Testing six moments of three qubits

X, Y, Z are Pauli matrices. Does any state have these means?
  (a) ⟨X₃⟩ = 0.1, ⟨Z₂⟩ = −0.4, ⟨X₁X₂⟩ = 0.7, ⟨Y₁Y₃⟩ = −0.4, ⟨X₁X₂X₃⟩ = 0.7, ⟨Z₁X₂Z₃⟩ = 0.2
  (b) ⟨X₃⟩ = 0.9, ⟨Z₂⟩ = 0, ⟨X₁X₂⟩ = 0.5, ⟨Y₁Y₃⟩ = 0.3, ⟨X₁X₂X₃⟩ = 0.9, ⟨Z₁X₂Z₃⟩ = −0.5
  (c) ⟨X₃⟩ = −0.1, ⟨Z₂⟩ = 0.3, ⟨X₁X₂⟩ = −0.6, ⟨Y₁Y₃⟩ = 0.1, ⟨X₁X₂X₃⟩ = 0.9, ⟨Z₁X₂Z₃⟩ = −0.1
  (d) ⟨X₃⟩ = 0, ⟨Z₂⟩ = −0.4, ⟨X₁X₂⟩ = 0.3, ⟨Y₁Y₃⟩ = −0.7, ⟨X₁X₂X₃⟩ = 0.1, ⟨Z₁X₂Z₃⟩ = 0.8

(a) For A = x₁·iY₁ + x₂·Z₁X₂ + x₃·iZ₁Y₂ + x₄·iY₁X₃ + x₅·Z₃ with real x, every state has ⟨A†A⟩ = xᵀMx ≥ 0. Here Mᵢⱼ is the real part of ⟨Oᵢ†Oⱼ⟩, for the operators O in A:
  M₁₁ = 1; M₁₂ = ⟨X₁X₂⟩; M₁₃ = 0; M₁₄ = ⟨X₃⟩; M₁₅ = 0
  M₂₂ = 1; M₂₃ = −⟨Z₂⟩; M₂₄ = ⟨X₁X₂X₃⟩; M₂₅ = ⟨Z₁X₂Z₃⟩
  M₃₃ = 1; M₃₄ = 0; M₃₅ = 0
  M₄₄ = 1; M₄₅ = −⟨Y₁Y₃⟩
  M₅₅ = 1
With the given numbers, M = [[1, 0.7, 0, 0.1, 0], [0.7, 1, 0.4, 0.7, 0.2], [0, 0.4, 1, 0, 0], [0.1, 0.7, 0, 1, 0.4], [0, 0.2, 0, 0.4, 1]]. No principal 2 × 2 minor is negative. Completing squares,
  10xᵀMx = (2/5)(2x₂ + 5x₃)² + (2/5)(x₂ + 2x₄ + 5x₅)² + (1/10)(10x₁ + 7x₂ + x₄)² + (1/310)(31x₂ + 55x₄)² − (226/155)x₄².

The squared forms are independent, so a negative coefficient makes xᵀMx negative for some x, and no state has these means. For example, A = 2iY₁ − 3Z₁X₂ + iZ₁Y₂ + 2iY₁X₃ demands 18 − 12⟨X₁X₂⟩ + 8⟨X₃⟩ + 6⟨Z₂⟩ − 12⟨X₁X₂X₃⟩ ≥ 0, but 18 − 12·0.7 + 8·0.1 + 6·(−0.4) − 12·0.7 = −0.4.

(b) With the given numbers, M = [[1, 0.5, 0, 0.9, 0], [0.5, 1, 0, 0.9, −0.5], [0, 0, 1, 0, 0], [0.9, 0.9, 0, 1, −0.3], [0, −0.5, 0, −0.3, 1]]. Completing squares,
  10xᵀMx = 10x₃² + (1/10)(10x₁ + 5x₂ + 9x₄)² + (1/10)(−5x₂ − 3x₄ + 10x₅)² + (3x₂ + x₄)² − 4x₂².

No state has these means: A = iY₁ + Z₁X₂ − 2iY₁X₃ demands 6 + 2⟨X₁X₂⟩ − 4⟨X₃⟩ − 4⟨X₁X₂X₃⟩ ≥ 0, but 6 + 2·0.5 − 4·0.9 − 4·0.9 = −0.2.

(c) With the given numbers, M = [[1, −0.6, 0, −0.1, 0], [−0.6, 1, −0.3, 0.9, −0.1], [0, −0.3, 1, 0, 0], [−0.1, 0.9, 0, 1, −0.1], [0, −0.1, 0, −0.1, 1]]. Completing squares,
  10xᵀMx = (1/10)(−3x₂ + 10x₃)² + (1/10)(10x₁ − 6x₂ − x₄)² + (1/10)(−x₂ − x₄ + 10x₅)² + (1/540)(54x₂ + 83x₄)² − (1597/540)x₄².

No state has these means: A = iY₁ + 2Z₁X₂ + iZ₁Y₂ − 2iY₁X₃ demands 10 + 4⟨X₁X₂⟩ − 4⟨X₃⟩ − 4⟨Z₂⟩ − 8⟨X₁X₂X₃⟩ ≥ 0, but 10 + 4·(−0.6) − 4·(−0.1) − 4·0.3 − 8·0.9 = −0.4.

(d) With the given numbers, M = [[1, 0.3, 0, 0, 0], [0.3, 1, 0.4, 0.1, 0.8], [0, 0.4, 1, 0, 0], [0, 0.1, 0, 1, 0.7], [0, 0.8, 0, 0.7, 1]]. Completing squares,
  10xᵀMx = (2/5)(2x₂ + 5x₃)² + (1/10)(10x₁ + 3x₂)² + (1/10)(x₂ + 10x₄ + 7x₅)² + (1/510)(73x₂ + 51x₅)² − (311/102)x₂².

No state has these means: A = 2Z₁X₂ − iZ₁Y₂ + iY₁X₃ − 2Z₃ demands 10 + 4⟨Z₂⟩ + 4⟨X₁X₂X₃⟩ − 8⟨Z₁X₂Z₃⟩ + 4⟨Y₁Y₃⟩ ≥ 0, but 10 + 4·(−0.4) + 4·0.1 − 8·0.8 + 4·(−0.7) = −0.4.